Raising a lower bound a few pairs of Majorana operators at a time: 3 electrons in 3 orbitals of the carbon dioxide anion with its O1–C and C–O3 bonds stretched to 2.45 Å

The carbon dioxide anion (CO₂⁻, SMILES O=[C][O-], with its heavy atoms numbered from the left), with its O1–C and C–O3 bonds stretched from 1.25 to 2.45 Å. We keep 3 electrons in 3 localized ROHF/6-31G* orbitals of the doublet, and freeze the other 20. Filled in the mean field: 1 = σ(O1–C–O3). Half filled: 2 = p(C). Empty: 3 = σ*(O1–C).

Let a_p and b_p remove an up and a down electron from orbital p, and E_pq = a_p†a_q + b_p†b_q. Then H = Σ h_pq E_pq + ½ Σ (pq|rs) (E_pq E_rs − δ_qr E_ps) is defined by these rounded integrals, with h_pq = h_qp and (pq|rs) = (qp|rs) = (rs|pq). Any others are set to zero. That can drop small repulsion integrals, apart from their mean field, which we add to h. With that and the rounding, this H is only a model of the active space. Energies are in millihartree.
h11 = −876, h22 = −961, h33 = −534, h13 = 142, h23 = 46
(11|11) = 393, (11|22) = 401, (11|33) = 335, (22|22) = 550, (22|33) = 293, (33|33) = 637
(12|12) = 23, (13|13) = 107, (23|23) = 21
(11|13) = −51, (11|23) = −16, (22|13) = −94, (22|23) = −46, (33|12) = 34, (33|13) = 132, (33|23) = 39
(12|13) = 13, (12|23) = −6, (13|23) = 35

Number the spin orbitals so that c_p = a_p and c_(p+3) = b_p. Take the Majorana operators x_j = c_j† + c_j and w_j = c_j† − c_j, the second without its usual factor of i, to keep everything real. They all anticommute, and x_j† = x_j, w_j† = −w_j, x_j² = 1 and w_j² = −1. The occupation of spin orbital j is (1 − x_j w_j)/2. Then H is this sum:
−1022.5 + 4.25 x1w1 − 8.25 x1w2 − 45.75 x1w3 + 8.25 w1x2 + 45.75 w1x3 + 7 x2w2 − 10 x2w3 + 10 w2x3 − 174.25 x3w3 + 4.25 x4w4 − 8.25 x4w5 − 45.75 x4w6 + 8.25 w4x5 + 45.75 w4x6 + 7 x5w5 − 10 x5w6 + 10 w5x6 − 174.25 x6w6 + 94.5 x1w1x2w2 − 7.25 x1w1x2w3 + 7.25 x1w1w2x3 + 57 x1w1x3w3 + 98.25 x1w1x4w4 − 12.75 x1w1x4w6 + 12.75 x1w1w4x6 + 100.25 x1w1x5w5 − 4 x1w1x5w6 + 4 x1w1w5x6 + 83.75 x1w1x6w6 − 22 x1x2w2w3 − 0.25 x1w2x3w3 + 5.75 x1w2x4w5 + 3.25 x1w2x4w6 − 5.75 x1w2w4x5 − 3.25 x1w2w4x6 − 1.5 x1w2x5w6 + 1.5 x1w2w5x6 + 8.5 x1w2x6w6 − 12.75 x1w3x4w4 + 3.25 x1w3x4w5 + 26.75 x1w3x4w6 − 3.25 x1w3w4x5 − 26.75 x1w3w4x6 − 23.5 x1w3x5w5 + 8.75 x1w3x5w6 − 8.75 x1w3w5x6 + 33 x1w3x6w6 + 22 w1x2w2x3 + 0.25 w1x2x3w3 − 5.75 w1x2x4w5 − 3.25 w1x2x4w6 + 5.75 w1x2w4x5 + 3.25 w1x2w4x6 + 1.5 w1x2x5w6 − 1.5 w1x2w5x6 − 8.5 w1x2x6w6 + 12.75 w1x3x4w4 − 3.25 w1x3x4w5 − 26.75 w1x3x4w6 + 3.25 w1x3w4x5 + 26.75 w1x3w4x6 + 23.5 w1x3x5w5 − 8.75 w1x3x5w6 + 8.75 w1x3w5x6 − 33 w1x3x6w6 + 68 x2w2x3w3 + 100.25 x2w2x4w4 − 23.5 x2w2x4w6 + 23.5 x2w2w4x6 + 137.5 x2w2x5w5 − 11.5 x2w2x5w6 + 11.5 x2w2w5x6 + 73.25 x2w2x6w6 − 4 x2w3x4w4 − 1.5 x2w3x4w5 + 8.75 x2w3x4w6 + 1.5 x2w3w4x5 − 8.75 x2w3w4x6 − 11.5 x2w3x5w5 + 5.25 x2w3x5w6 − 5.25 x2w3w5x6 + 9.75 x2w3x6w6 + 4 w2x3x4w4 + 1.5 w2x3x4w5 − 8.75 w2x3x4w6 − 1.5 w2x3w4x5 + 8.75 w2x3w4x6 + 11.5 w2x3x5w5 − 5.25 w2x3x5w6 + 5.25 w2x3w5x6 − 9.75 w2x3x6w6 + 83.75 x3w3x4w4 + 8.5 x3w3x4w5 + 33 x3w3x4w6 − 8.5 x3w3w4x5 − 33 x3w3w4x6 + 73.25 x3w3x5w5 + 9.75 x3w3x5w6 − 9.75 x3w3w5x6 + 159.25 x3w3x6w6 + 94.5 x4w4x5w5 − 7.25 x4w4x5w6 + 7.25 x4w4w5x6 + 57 x4w4x6w6 − 22 x4x5w5w6 − 0.25 x4w5x6w6 + 22 w4x5w5x6 + 0.25 w4x5x6w6 + 68 x5w5x6w6

E₀ is the lowest energy of this finite-basis H for N↑ = 2 up and N↓ = 1 down electrons. ⟨H⟩ is linear in the moments, the expectation values of products of Majorana operators. As H is real, we can take the state to be real. Then products that are minus their own adjoint have moment zero, and so do those that change N↑ by an odd number. Minimizing ⟨H⟩ over all values of the moments that meet a chosen set of necessary conditions is a semidefinite program, and gives a lower bound (the moment or sum-of-squares hierarchy, or bootstrap).

The conditions that we impose are:
- Box bounds: every moment is within ±1.
- The square O†O has ⟨O†O⟩ ≥ 0 for every real combination O of the operators in a chosen basis, so that their moment matrix ⟨A†B⟩ is positive semidefinite. The basis can hold 1 and any product of two Majorana operators. The matrix has two blocks: mixed, for those that change N↑ by one, and same-spin, for the others. A moment enters the program when it first appears in H or in a condition, so a larger basis can bring new unknowns. So we test a candidate on the known part of its matrix, leaving out the operators whose products with it are new moments.
- Sum rules: ⟨(2N↑ − 4)P⟩ = ⟨(2N↓ − 2)P⟩ = 0 for every operator P that the basis can hold, where 2N↑ = 3 − x1w1 − x2w2 − x3w3 and 2N↓ = 3 − x4w4 − x5w5 − x6w6.

This H is small enough to diagonalize, so we do that first. To make a trial state, we take the main kets of the exact lowest state, and optimize and round their amplitudes. This trial state, which we don't normalize, gives an upper bound. Its kets give the occupations of the spin orbitals, whose creators stand in that order.
ψ = 50|110100⟩ + 11|011001⟩ + 10|110001⟩ + 7|110010⟩ + 6|101010⟩ − 4|011100⟩ − 4|101001⟩ + 2|011010⟩
Its energy is U ≈ −1569.104, and its correlation energy, counted from its first ket, is 28. By the gap we mean U minus the lower bound, and by a gain or loss a rise or fall of the lower bound. We also use E₀ to judge our progress and decide when to stop.

We start with these operators in the basis:
Block same-spin: all but x4x5, x4w5, x4x6, x4w6, w4x5, w4w5, w4x6, w4w6, x5x6, x5w6, w5x6 and w5w6
The bound is then −2136.

At each step we look for single operators or small groups that would rule out the current minimizer, and shortlist them, mainly by cheap estimates that use ψ. We try each candidate by solving again, and keep the one that raises the bound most per operator. Those that we show or work through are picked afterwards: the winner, and a sample that favours large gains and violations. Choices are made before rounding, and ties or very near ties are broken arbitrarily. Gains, losses and computed bounds follow from the rounded gaps, so a very small gain or loss shows as zero. Moments, matrix entries, weights and other diagnostics are each rounded from unrounded values, so they can disagree in the last digits, or show as zero when small. Numbers are computed in floating point unless they are called proved. Proved bounds are rounded outwards, and the windows between them come from the printed numbers, as do percentages. By the minimizer we mean the optimal moments, taken near their analytic centre if they aren't unique.

In tables, O combines the new operators, and perhaps some already in the basis, so that its square has a negative average at the minimizer.

Steps 1 to 3, showing only what we keep:
step | gap | add | O | ⟨O†O⟩ | in ψ | gain
1 | 567 | x4w6 | x2w2 − x4w6 + 0.6 x5w5 + 0.6 | −3.3 | 1.2 | 222
2 | 345 | w5x6 | w5x6 − 0.8 x3w3 + 0.7 x4w4 + 0.8 | −3.5 | 1.9 | 89
3 | 255.6 | w4x6 | w4x6 − 0.8 x1w2 + 0.8 w1x2 − 0.5 x3w3 | −2.6 | 1.0 | 72.4

The dual solution is a certificate: it writes ⟨H⟩ as the bound plus nonnegative terms, such as weighted squares. A term's slack is its value in ψ, so the slacks add up to the gap and show where the bound, or ψ, falls short. In a tight certificate, an operator's square can therefore have a large weight only if the operator nearly annihilates ψ. A certificate's split into squares isn't unique, so squares that we quote in different places can come from different splits.

Step 4. The gap is 183.2. We try 22 candidates, and show 8.
Terms with most slack, taking at most one from each block: the square of x6w6 + 0.98 x3w3 + 0.46 x1w3 − 1.21 + … with weight 69 has 67.
(a) The minimizer has ⟨x1w2x5w6⟩ = 1 (0.04 in ψ; coefficient −1.5 in ⟨H⟩, counting every term with this moment), ⟨w1x2x5w6⟩ = −1 (−0.04 in ψ; coefficient 1.5 in ⟨H⟩), ⟨x1w1x2w2⟩ = 0.54, ⟨x1w2w5x6⟩ = −0.26, ⟨w1x2w5x6⟩ = 0.26 and ⟨x5w5x6w6⟩ = 0.82. For O = x5w6 − 0.8 x1w2 + 0.8 w1x2 − 0.6 w5x6,
⟨O†O⟩ = 2.64 − 1.6⟨x1w2x5w6⟩ + 1.6⟨w1x2x5w6⟩ − 1.2⟨x5w5x6w6⟩ − 1.28⟨x1w1x2w2⟩ + 0.96⟨x1w2w5x6⟩ − 0.96⟨w1x2w5x6⟩ = 2.64 (diagonal) − 5.37 (cross terms) = −2.73, against 0.40 in ψ.
Adding x5w6 would constrain ⟨x3w3x5w6⟩, ⟨x1w3x5w6⟩, ⟨w1x3x5w6⟩, ⟨x2w2x5w6⟩ and 4 more, whose box-bound terms have slack 13 + 8 + 8 + 7 + 14 = 50. It gains 57.4.
(b) The minimizer has ⟨x1w2w4x5⟩ = 1 (0.02 in ψ; coefficient −5.75 in ⟨H⟩) and ⟨w1x2w4x5⟩ = −1 (−0.02 in ψ; coefficient 5.75 in ⟨H⟩). For O = w4x5 − 0.9 x1w2 + 0.9 w1x2,
⟨O†O⟩ = 2.62 − 1.8⟨x1w2w4x5⟩ + 1.8⟨w1x2w4x5⟩ − 1.62⟨x1w1x2w2⟩ = 2.62 − 1.80 − 1.80 − 0.87 = −1.85, against 1.2 in ψ.
Adding w4x5 would constrain ⟨x3w3w4x5⟩, ⟨x1w2w4x5⟩, ⟨w1x2w4x5⟩, ⟨x1w3w4x5⟩ and 3 more, whose box-bound terms have slack 6 + 6 + 6 + 3 + 5 = 26. It gains 29.1.
Gains from other candidates: x1x4, w2x5 and w2w5 → 3.0; x1x5, x2x5 and w3w6 → 3.8; w1x4, x2x5 and x2w5 → 3.0; w1x5, w2x5 and x3w6 → 3.8; w1w6, w2w6 and x3x5 → 3.8; x2x5, x3x5 and w3w6 → 4.3.
We keep x5w6.

Step 5. The gap is 125.8. We try 22 candidates.
Terms with most slack: the square of x3w3 + 0.94 x6w6 + 0.46 x1w3 − 1.18 + … with weight 70 has 66.
The off-diagonal moments that lower the minimizer's energy most, relative to ψ, are ⟨x1w3⟩ = 0.23 (−0.05 in ψ; coefficient −45.75 in ⟨H⟩), ⟨w1x3⟩ = −0.23 (0.05 in ψ; coefficient 45.75 in ⟨H⟩) and ⟨x3w3x4w6⟩ = −0.68 (−0.38 in ψ; coefficient 33 in ⟨H⟩).
As a check, we then solve for each operator not yet in block same-spin, with these gains: x4x5 → 0.0; x4w5 → 26.5; x4x6 → 27.0; w4x5 → 26.5; w4w5 → 0.0; w4w6 → 27.0; x5x6 → 0.0; w5w6 → 0.0.
The best of these is also the best of our candidates. We keep x4x6. To see why x4x6 and x4w6 go together, note that x4x6|110100⟩ = x4w6|110100⟩. So this ket of ψ is annihilated by x4x6 − x4w6. Its square averages to 0.33 in ψ, against 1.0 for x4x6 alone. The new certificate has x4x6 in the square of x3w3 + 0.96 x6w6 − 0.75 x4x6 + 0.66 x4w6 − 1.35 + …, with weight 27.

Step 6. The gap is 98.8. We try 22 candidates, and show 8.
(a) The minimizer has ⟨x1w2x4w5⟩ = −1 (−0.02 in ψ; coefficient 5.75 in ⟨H⟩) and ⟨x2w2⟩ = −0.94. For O = w2w5 + 0.7 x1x4 + 0.7 x2w5,
⟨O†O⟩ = 1.98 + 1.4⟨x1w2x4w5⟩ + 1.4⟨x2w2⟩ = 1.98 − 1.40 − 1.32 = −0.74, against 0.61 in ψ.
Adding x1x4, x2w5 and w2w5 would constrain ⟨x1w2x4w5⟩, whose box-bound term has slack 6. They gain 3.4.
(b) The minimizer has ⟨x1w2w4x5⟩ = 1 (0.02 in ψ; coefficient −5.75 in ⟨H⟩), ⟨w1x2w4x5⟩ = −1 (−0.02 in ψ; coefficient 5.75 in ⟨H⟩) and ⟨x1w1x2w2⟩ = 0.67. For O = w4x5 − 0.9 x1w2 + 0.9 w1x2,
⟨O†O⟩ = 2.62 − 1.8⟨x1w2w4x5⟩ + 1.8⟨w1x2w4x5⟩ − 1.62⟨x1w1x2w2⟩ = 2.62 − 1.80 − 1.80 − 1.09 = −2.07, against 1.2 in ψ.
Adding w4x5 would constrain ⟨x3w3w4x5⟩, ⟨x1w2w4x5⟩, ⟨w1x2w4x5⟩, ⟨x1w3w4x5⟩ and 3 more, whose box-bound terms have slack 6 + 6 + 6 + 3 + 5 = 26. It gains 26.1.
Gains from other candidates: x4w5 → 25.8; w5w6 → 0.8; x1x4, w2w5 and w3w5 → 2.4; x1w4, x2x5 and w2x5 → 3.4; w1x4, x2w5 and x3w5 → 2.4; w1w4, x2x5 and w2x5 → 3.4.
We keep w4x5.

Step 7. The gap is 72.7. We try 22 candidates, and show 9.
Terms with most slack: the square of x6w6 + 0.99 x3w3 + 0.46 x1w3 − 1.17 + … with weight 62 has 40.
(a) The minimizer has ⟨x1w2w4x5⟩ = 0.35 (0.02 in ψ; coefficient −5.75 in ⟨H⟩), ⟨w1x2w4x5⟩ = −0.35 (−0.02 in ψ; coefficient 5.75 in ⟨H⟩), ⟨x5w5⟩ = 0.73 and ⟨x1w1x2w2⟩ = 0.62. For O = w4x5 − 0.8 x1w2 + 0.8 w1x2 − 0.7 w4w5,
⟨O†O⟩ = 2.77 − 1.6⟨x1w2w4x5⟩ + 1.6⟨w1x2w4x5⟩ − 1.4⟨x5w5⟩ − 1.28⟨x1w1x2w2⟩ = 2.770 − 0.560 − 0.560 − 1.022 − 0.794 = −0.166, against 0.30 in ψ.
Adding w4w5 would bring in 6 new moments. It gains 3.0.
(b) The minimizer has ⟨x1w2x4w5⟩ = −1 (−0.02 in ψ; coefficient 5.75 in ⟨H⟩) and ⟨w1x2x4w5⟩ = 1 (0.02 in ψ; coefficient −5.75 in ⟨H⟩). For O = x4w5 + 0.9 x1w2 − 0.9 w1x2,
⟨O†O⟩ = 2.62 + 1.8⟨x1w2x4w5⟩ − 1.8⟨w1x2x4w5⟩ − 1.62⟨x1w1x2w2⟩ = 2.62 − 1.80 − 1.80 − 1.00 = −1.98, against 1.2 in ψ.
Adding x4w5 gains 22.9.
Gains from other candidates: x4x5 → 1.7; x4x5 and w4w6 → 3.0; w4w6 → 1.3; x5x6 → 1.6; x1x4, x2w5 and w2w5 → 2.9; w1x4, x2w5 and w2w5 → 2.9; x2w5, w2w5 and w3x4 → 0.8.
We keep x4w5.

Step 8. The gap is 49.8. We try 5 candidates.
Off the diagonal, the energy is lowered most by ⟨x4w6⟩ = −0.06 (−0.32 in ψ; coefficient −45.75 in ⟨H⟩), ⟨w4x6⟩ = 0.06 (0.32 in ψ; coefficient 45.75 in ⟨H⟩) and ⟨x1w3⟩ = 0.15 (−0.05 in ψ; coefficient −45.75 in ⟨H⟩).
As a check, we then solve for each operator not yet in block same-spin, with these gains: x4x5 → 3.8; w4w5 → 4.4; w4w6 → 1.5; x5x6 → 3.2; w5w6 → 3.2.
The best of these is also the best of our candidates. We keep w4w5. Note that w4w5|110100⟩ = w4x5|110100⟩. So this ket of ψ is annihilated by w4w5 − w4x5. Its square averages to 0.13 in ψ, against 1.0 for w4w5 alone. The new certificate has w4w5 in the square of x4x6 − 0.96 x4w6 − 0.73 x6w6 + 0.53 w4w5 − 0.41 w4x5 + …, with weight 10.

Step 9. The gap is 45.4. We try 4 candidates, and show 3.
Terms with most slack: the square of x6w6 + 0.96 x3w3 + 0.44 x1w3 − 1.14 + … with weight 64 has 40.
Gains from some candidates: x4x5 → 0.3; w4w6 → 1.5; w5w6 → 0.8.
A larger group can help where its members can't. So when progress is slow, we may also add many of a block's operators at once, and repeatedly drop those that the certificate needs least. Of the groups along the way that are small enough for one step (never over 14) and keep over 15% of the gain that the pruning starts with, we take the one that gains most per operator. Blocks that lack fewer than four operators are left out. A dash means that the operators added gain too little to be worth pruning, or that pruning left no such group.
block | missing operators | gain from all | group left by pruning | its gain | per operator
same-spin | 4 | 3.3 | – | – | –
mixed | 36 | 45.4 | x1x6, x1w6, w1x4, x3x4, x3x6, x3w6, w3x4, w3w4, w3x6, w3w6 | 28.3 | 2.8
We keep x1x6, x1w6, w1x4, x3x4, x3x6, x3w6, w3x4, w3w4, w3x6 and w3w6.

If a square averages to −v at the minimizer, forcing it up to zero should raise the bound by about kv²/2, where k is its stiffness. A new operator often gains more than that, since it allows other squares too. One extra solve gives the stiffness of every square: 1/k = gᵀ(∇²Φ)⁻¹g, where g is the gradient of that average with respect to the independent moments, and Φ = −μ Σ log det is the interior-point solver's barrier, summed over the blocks and scalar inequalities, at the central path's point with μ = gap/200. These estimates can be a poor guide, so we leave them out at steps where box bounds account for much of the gap.

Step 10. The gap is 17.06. We try 22 candidates, and show 9.
Terms with most slack: the square of w1x3 − 0.9 x3w3 + 0.8 x1x3 − 0.79 x6w6 + … with weight 28 has 8.7; the square of x3x6 − 0.98 x3w6 + 0.84 w3w6 − 0.84 w3x6 + … with weight 28 has 3.2.
The minimizer has ⟨x2w3x6w6⟩ = −0.29 (−0.06 in ψ; coefficient 9.75 in ⟨H⟩), ⟨x2w3⟩ = 0.00 and ⟨x6w6⟩ = 0.80. For O = x2x6 − x2w6 − w3x6 + w3w6,
⟨O†O⟩ = 4 − 4⟨x6w6⟩ − 4⟨x2w3⟩ + 4⟨x2w3x6w6⟩ = 4.00 − 3.20 + 0.00 − 1.16 = −0.36, against 0.44 in ψ.
Adding x2x6 and x2w6 would give the enlarged matrix the lowest eigenvalue −0.17, whose eigenvector's square has stiffness 310, which suggests a gain of 4.5. They gain 7.96, and separately they gain 2.01 and 2.57.
Gains from other candidates: w4w6 → 2.65; x1x4 → 0.26; x2x4 → 2.00; x2x6, x2w6 and w2x4 → 9.64; x2w6 → 2.57; w2x4 → 2.78; w2x6 → 1.52; x3w4, x3x5 and x3w5 → 4.22.
We keep x2x6 and x2w6. Note that x2x6|110100⟩ = x2w6|110100⟩. So this ket of ψ is annihilated by x2x6 − x2w6. Its square averages to 0.33 in ψ, against 1.0 for x2x6 alone. The new certificate has x2x6 in the square of x1x6 − 0.96 x3w6 + 0.94 x3x6 − 0.49 x2w6 + 0.45 x2x6 + …, with weight 23.

Step 11. The gap is 9.10. We try 28 candidates, and show 9.
add | lowest eigenvector of the enlarged matrix | eigenvalue −v | eigenvector's square in ψ | k | kv²/2 | gain
w4w6 | 0.6 w4x6 − 0.5 w4w6 − 0.3 x1w2 + 0.3 w1x2 + … | −0.050 | 0.048 | 250 | 0.31 | 2.15
w1x5 | 0.6 x1x6 − 0.5 x1w6 + 0.4 x2x6 + 0.08 w1x5 + … | −0.0049 | 0.057 | 560 | 0.01 | 0.01
w1w5 | 0.6 x1x6 − 0.5 x1w6 + 0.4 x2x6 − 0.2 w1w5 + … | −0.028 | 0.071 | 110 | 0.04 | 0.09
w1x6 | 0.7 x1x6 − 0.4 x1w6 + 0.3 w3w4 + 0.2 w1x6 + … | −0.011 | 0.018 | 1600 | 0.10 | 0.38
x2x4 | 0.5 w3w6 + 0.4 x3x6 − 0.4 w3x6 + 0.3 x2x4 + … | −0.11 | 0.046 | 160 | 1.0 | 1.93
w2x4 | 0.5 w3x6 + 0.4 x3w6 − 0.4 w3w6 + 0.3 w2x4 + … | −0.11 | 0.050 | 200 | 1.2 | 1.68
x3w4, x3x5, x3w5 | 0.5 w3x6 − 0.4 w3w6 + 0.4 x3w5 − 0.4 x3x5 + … | −0.13 | 0.019 | 360 | 3.0 | 3.55
x3w5, w3w5 | 0.4 w3x6 − 0.4 w3w5 − 0.4 x3x4 − 0.4 x3x6 + … | −0.14 | 0.063 | 10 | 0.10 | 1.00
w3x5 | 0.5 x1x6 − 0.5 x1w6 + 0.3 x2x6 − 0.08 w3x5 + … | −0.0051 | 0.027 | 1200 | 0.02 | 0.02
We keep w4w6.

Step 12. The gap is 6.95. We try 24 candidates, and show 8.
add | eigenvector | −v | in ψ | k | kv²/2 | gain
x4x5 | 0.6 x4w5 − 0.4 x4x5 + 0.4 x1w2 − 0.4 w1x2 + … | −0.045 | 0.058 | 62 | 0.06 | 0.16
w1w4 | 0.5 w3w6 − 0.4 w3x6 − 0.4 x3w6 + 0.1 w1w4 + … | −0.0072 | 0.016 | 7900 | 0.20 | 0.64
x2x4 | 0.4 w3w6 − 0.4 w3x6 + 0.4 x3x6 + 0.3 x2x4 + … | −0.069 | 0.025 | 260 | 0.62 | 1.48
w2x4 | 0.5 w3x6 − 0.5 w3w6 + 0.4 x3w6 + 0.3 w2x4 + … | −0.067 | 0.029 | 250 | 0.56 | 1.29
w2w4 | 0.5 w3w6 − 0.4 w3x6 − 0.4 x3w6 + 0.3 w2w4 + … | −0.078 | 0.030 | 190 | 0.58 | 1.27
w2x6 | 0.6 x2x6 − 0.3 x2w6 + 0.3 w2x6 + 0.3 x1x6 + … | −0.024 | 0.030 | 230 | 0.07 | 0.26
w2x6, w2w6 | 0.5 x2x6 − 0.5 w2w6 + 0.5 w2x6 − 0.5 x2w6 + … | −0.14 | 0.018 | 55 | 0.54 | 0.77
x3x5 | 0.5 w3w6 − 0.4 w3x6 − 0.4 x3w6 + 0.1 x3x5 + … | −0.0045 | 0.031 | 160 | <0.01 | 0.00
We keep x2x4.

Steps 13 to 16, showing only what we keep:
step | gap | add | O | ⟨O†O⟩ | in ψ | gain
13 | 5.47 | w3x5, w3w5 | (no short one found with round coefficients and a sizeable violation) | – | – | 3.18
14 | 2.288 | x4x5 | w1w3 + 0.8 x1w3 − 0.7 x4x5 − 0.7 w4w5 − 0.4 w4w6 | −0.25 | 0.16 | 1.124
15 | 1.164 | x3w4 | (no short one found with round coefficients and a sizeable violation) | – | – | 0.443
16 | 0.721 | x1w4 | (no short one found with round coefficients and a sizeable violation) | – | – | 0.319

With 27 operators added, the bound is −1569.506 and the gap is 0.402. We stop here to keep the program small.

Gains from completing one block: same-spin → 0.034; mixed → 0.362.
Putting every allowed operator into the basis would leave a gap of 0.040.

The sum-of-squares certificate for the conditions that we chose, rounded to rational numbers and verified in exact arithmetic, proves E₀ ≥ −1569.507. These are some of its main squares:
weight | operator | slack
1586 | x1w2 + x1x2 + w1w2 + 0.99 w1x2 + … | 0.0005
40 | w3x6 − 0.95 w3w6 + 0.76 x3w6 − 0.74 x3x6 + … | 0.072
26 | x1w1 + 0.92 x6w6 + 0.73 x3w3 + 0.62 x1w3 + … | 0.087
17 | x3x6 − 0.97 x3w6 − 0.77 x1w6 + 0.77 x1x6 + … | 0.008
2.9 | w3x4 − 0.92 x3x4 − 0.91 w3w4 + 0.83 x3w4 + … | 0.020
Note that x1w2|110100⟩ = −x1x2|110100⟩. So this ket of ψ is annihilated by x1w2 + x1x2. Its square averages to 0.073 in ψ, against 1.0 for x1w2 alone.

With the trial state, we have proved −1569.507 ≤ E₀ ≤ −1569.104, a window of 0.403, or 1.4% of ψ's correlation energy. Our earlier diagonalization gave E₀ ≈ −1569.144, so the lower bound is off by 0.363 and the upper by 0.040.